Squares of differential operators for a position-dependent mass

(a) On the line, with p = −i d/dx, let H = 3px²p + p² + 3x⁴. Enclose E₀, the infimum of ⟨H⟩.
(b) As in (a), with H = 3px²p + p² + 4x⁴.

Bounds are rounded outwards (lower ones down, upper ones up). Gaps and percentages come from the rounded numbers as printed.

(a) H is real, so take ψ real. Products are reduced by parts: ∫fψψ′ = −½∫f′ψ².

The squares
  3‖x²ψ − (1/3)ψ‖² = ⟨3x⁴ − 2x² + 1/3⟩
  3‖xψ′‖² = ⟨3px²p⟩
  ‖ψ′ + (7/5)xψ‖² = ⟨p² + (49/25)x² − 7/5⟩
  (1/25)‖xψ‖² = ⟨(1/25)x²⟩
add up to ⟨H − 16/15⟩, so E₀ ≥ 16/15 > 1.06.

Mixing xψ′ into the squares does better:
  3‖x²ψ + xψ′ + (1/3)ψ‖² = ⟨3px²p + 3x⁴ − 7x² − 2/3⟩
  ‖ψ′ + (13/5)xψ‖² = ⟨p² + (169/25)x² − 13/5⟩
  (6/25)‖xψ‖² = ⟨(6/25)x²⟩
These add up to ⟨H − 49/15⟩, so E₀ ≥ 49/15 > 3.26.

The state e^(−x²) has ⟨px²p⟩ = 3/4, ⟨p²⟩ = 1 and ⟨x⁴⟩ = 3/16, so E₀ ≤ 9/4 + 1 + 9/16 = 61/16 < 3.82.

So 3.26 ≤ E₀ ≤ 3.82, a gap of 26% of the height above the least value of H's Weyl symbol (2.15). Numerically (uncertified) E₀ ≈ 3.646. On the same scale the lower bounds 1.06 and 3.26 miss it by 120% and 18%, and the upper by 8.1%.

(b) The squares
  4‖x²ψ − (1/4)ψ‖² = ⟨4x⁴ − 2x² + 1/4⟩
  3‖xψ′‖² = ⟨3px²p⟩
  ‖ψ′ + (7/5)xψ‖² = ⟨p² + (49/25)x² − 7/5⟩
  (1/25)‖xψ‖² = ⟨(1/25)x²⟩
add up to ⟨H − 23/20⟩, so E₀ ≥ 23/20 = 1.15.

Mixing xψ′ into the squares does better:
  4‖x²ψ + (41/48)xψ′ + (13/48)ψ‖² = ⟨(1681/576)px²p + 4x⁴ − (97/12)x² − 91/144⟩
  (47/576)‖xψ′ − (5/47)ψ‖² = ⟨(47/576)px²p + 65/6768⟩
  ‖ψ′ + (17/6)xψ‖² = ⟨p² + (289/36)x² − 17/6⟩
  (1/18)‖xψ‖² = ⟨(1/18)x²⟩
These add up to ⟨H − 1949/564⟩, so E₀ ≥ 1949/564 > 3.45.

The state e^(−x²) has ⟨px²p⟩ = 3/4, ⟨p²⟩ = 1 and ⟨x⁴⟩ = 3/16, so E₀ ≤ 9/4 + 1 + 3/4 = 4.

So 3.45 ≤ E₀ ≤ 4.00, a gap of 24% of the height above the least value of H's Weyl symbol (2.32). Numerically (uncertified) E₀ ≈ 3.821. On the same scale the lower bounds 1.15 and 3.45 miss it by 115% and 16%, and the upper by 7.7%.